The best shape of cluster for the t–J model on the Bernal bilayer of honeycomb lattices at n = 3/8

Spin-½ electrons move on an infinite two-dimensional lattice with sites A, B, C and D in each cell, and the operators c are projected so that no site is doubly occupied. Each cell's bonds, with the far end's cell offset in brackets, are of two types:
  α (in the layers): A–B, C–D, B–A(1,0), D–C(1,0), B–A(0,1), D–C(0,1), with t = 1, J = 0.4
  β (between the layers): B–C, with t = 0.25, J = 0.03
Coordination numbers are 3 for A and D, and 4 for B and C.

  H = Σ_bonds [−t T_ij + J(S_i·S_j − (1/4) n_i n_j)],

with T_ij = Σ_σ (c†_iσ c_jσ + h.c.), n_i = n_i↑ + n_i↓ and S_i the spin at i. There are n = 3/8 electrons per site, or 3/2 per cell, and e is the ground-state energy per site.

Which of these clusters of five sites gives the highest lower bound on e? Sites are named by position, so B10 is site B of cell (1,0).
  (a) B00 C00 D00 B01 C01
  (b) A01 B01 B10 C10 A11
  (c) A01 B01 C01 B10 A11
  (d) B00 C00 D00 C01 C10
  (e) B00 C00 D00 A01 B01
  (f) A00 B00 C00 A01 A10
  (g) B00 C00 D00 A01 A10

Bounds are rounded outwards (lower ones down, upper ones up). Gaps come from the printed numbers.

Averaging a ground state over the lattice's symmetries keeps its energy and gives equivalent terms equal means. The equivalent sites are A ~ D and B ~ C. So if a cluster operator h has the same total coefficient, for each type of term, as one cell of H − μ Σ n_i, then 4e − 1.5μ = ⟨h⟩, which is at least the lowest level λ of h over all sectors of particle number and Sᶻ. Each bound has its own best μ, and a cluster's means refer to a mixture of the lowest states of h with the right density. A cell has six α bonds and one β bond, so with the sites numbered as listed, equal weights are:
cluster | bonds | shape | weight of a bond (α, β) | of a site (A, B)
(a) | α 23 35, β 12 45 | path | 3, 1/2 | 2, 1/2
(b) | α 12 25 35, β 34 | path | 2, 1 | 1, 2/3
(c) | α 12 25 45, β 23 | tree | 2, 1 | 1, 2/3
(d) | α 23 34 35, β 12 | tree | 2, 1 | 2, 1/2
(e) | α 14 23 45, β 12 | path | 2, 1 | 1, 2/3
(f) | α 12 24 25, β 23 | star | 2, 1 | 2/3, 1
(g) | α 14 15 23, β 12 | tree | 2, 1 | 2/3, 1

Upper bounds come from trial states. Uncorrelated sites, filled at random, have energy about −0.0214. A Fermi sea with one fixed spin direction on each site (a net spin of 0.19 per site) gives e ≤ −0.7022. Separate strips holding 6/7 of the bonds, in matrix-product states of bond dimension 50, give e ≤ −0.6508. A gap is the distance from a lower bound to −0.7022, relative to the energy −0.0214 + 0.7022 = 0.6808 gained over the uncorrelated sites.

Each bound is at its best μ. N lists the particle numbers in one optimal mixture, with uncertified probabilities.
cluster | equal weights | optimized weights | gap | N | seconds
(a) | −1.1507 | −1.0750 | 55% | 1 (0.32), 2 (0.68) | <0.1
(b) | −1.1247 | −1.0051 | 44% | 1 (0.12), 2 (0.88) | 0.1
(c) | −1.1241 | −0.9975 | 43% | 1 (0.12), 2 (0.88) | 0.1
(d) | −1.0264 | −0.9785 | 41% | 1 (0.15), 2 (0.85) | <0.1
(e) | −1.1283 | −1.0751 | 55% | 1 (0.208), 2 (0.777), 3 (0.015) | <0.1
(f) | −1.1045 | −0.9754 | 40% | 1 (0.16), 2 (0.84) | <0.1
(g) | −1.1267 | −1.0755 | 55% | 1 (0.215), 2 (0.771), 3 (0.014) | <0.1

Cluster (f) is best after optimization, while with equal weights (d) is best. Reweighting helps (f) most, by 0.1291.

The weights of (g), at μ = −0.95, round to
  h = −6(T_14 + T_15)/2 − 0.25 T_12 + 1.56(S_1·S_4 + S_1·S_5)/2 + 0.84 S_2·S_3 + 0.03 S_1·S_2 − 1.19(n_1 n_4 + n_1 n_5)/2 + 0.59 n_2 n_3 − 0.0075 n_1 n_2 + 1.9(n_4 + n_5)/2 + 1.85 n_1 + 0.05 n_2.
With 0, 1, 2, … electrons the lowest levels are about 0.00, −2.876, −2.877, −2.877, −2.48, 1.78. The proved minimum gives e ≥ [−2.8774 − 0.95 × 1.5]/4 = −1.0756. A separate certificate, not shown, has less rounded coefficients, and its own minimum over all particle numbers gives −1.0755.

The weights of (d), at μ = −1.53, round to
  h = −2.6 T_23 − 3.4(T_34 + T_35)/2 − 0.25 T_12 + 1.35 S_2·S_3 + 1.05(S_3·S_4 + S_3·S_5)/2 + 0.03 S_1·S_2 − 0.93 n_2 n_3 + 0.33(n_3 n_4 + n_3 n_5)/2 − 0.0075 n_1 n_2 + 3.06 n_3 + 0.18 n_1 + 1.62 n_2 + 1.26(n_4 + n_5)/2.
The levels are about 0.00, −1.619, −1.619, −1.33, 0.04, 4.38. The proved minimum gives e ≥ [−1.6193 − 1.53 × 1.5]/4 ≥ −0.9786. A separate certificate with less rounded coefficients gives −0.9785.

For (f), at μ = −1.45, h is the sum over rows of the coefficient times the average of the operators.
operators | equal share | mean at equal shares (uncertified) | optimized coefficient, rounded
n_i on B and C, total 2.9:
  n_2 | 1/2 | 0.52 | 2.76
  n_3 | 1/2 | 0.01 | 0.14
The terms that leave no choice add −6(T_12 + T_24 + T_25)/3 − 0.25 T_23 + 2.4(S_1·S_2 + S_2·S_4 + S_2·S_5)/3 − 0.6(n_1 n_2 + n_2 n_4 + n_2 n_5)/3 + 0.03 S_2·S_3 − 0.0075 n_2 n_3 + 2.9(n_1 + n_4 + n_5)/3.
The levels are about 0.00, −1.728, −1.726, −1.47, 0.01, 4.19. The proved minimum gives e ≥ [−1.7276 − 1.45 × 1.5]/4 ≥ −0.9757. A separate certificate with less rounded coefficients gives −0.9754. Equal weights let ⟨n_2⟩ exceed ⟨n_3⟩ by 0.51, and the optimum brings both to about 0.41.

The gap 0.2732 of (f) splits among the terms of H by the difference of their uncertified means:
term | coefficient per site | mean in the bound | in the best trial state | part of the gap
T_ij on α bonds | −1.5 | 0.6032 | 0.4623 | 0.211
T_ij on β bonds | −0.0625 | 0.4705 | 0.1415 | 0.021
S_i·S_j on α bonds | 0.6 | −0.0502 | 0.0218 | 0.043
Three smaller terms, not listed, make up −0.002.

Two shapes can share H, each adding its own λ. Pairing (f) with (d) gives −0.9708 and with (b) −0.9746, and pairing it with (a), (c), (e) or (g) gains nothing at this precision.

Result: −0.9708 ≤ e ≤ −0.7022, a gap of 39%. The lower bound comes from pairing (f) with (d), by a separate certificate that is not shown.

With J tripled, the optimized bounds become (a) −1.1039, (b) −1.0739, (c) −1.0703, (d) −1.0660, (e) −1.1037, (f) −1.0641 and (g) −1.1041, so the lead is unchanged.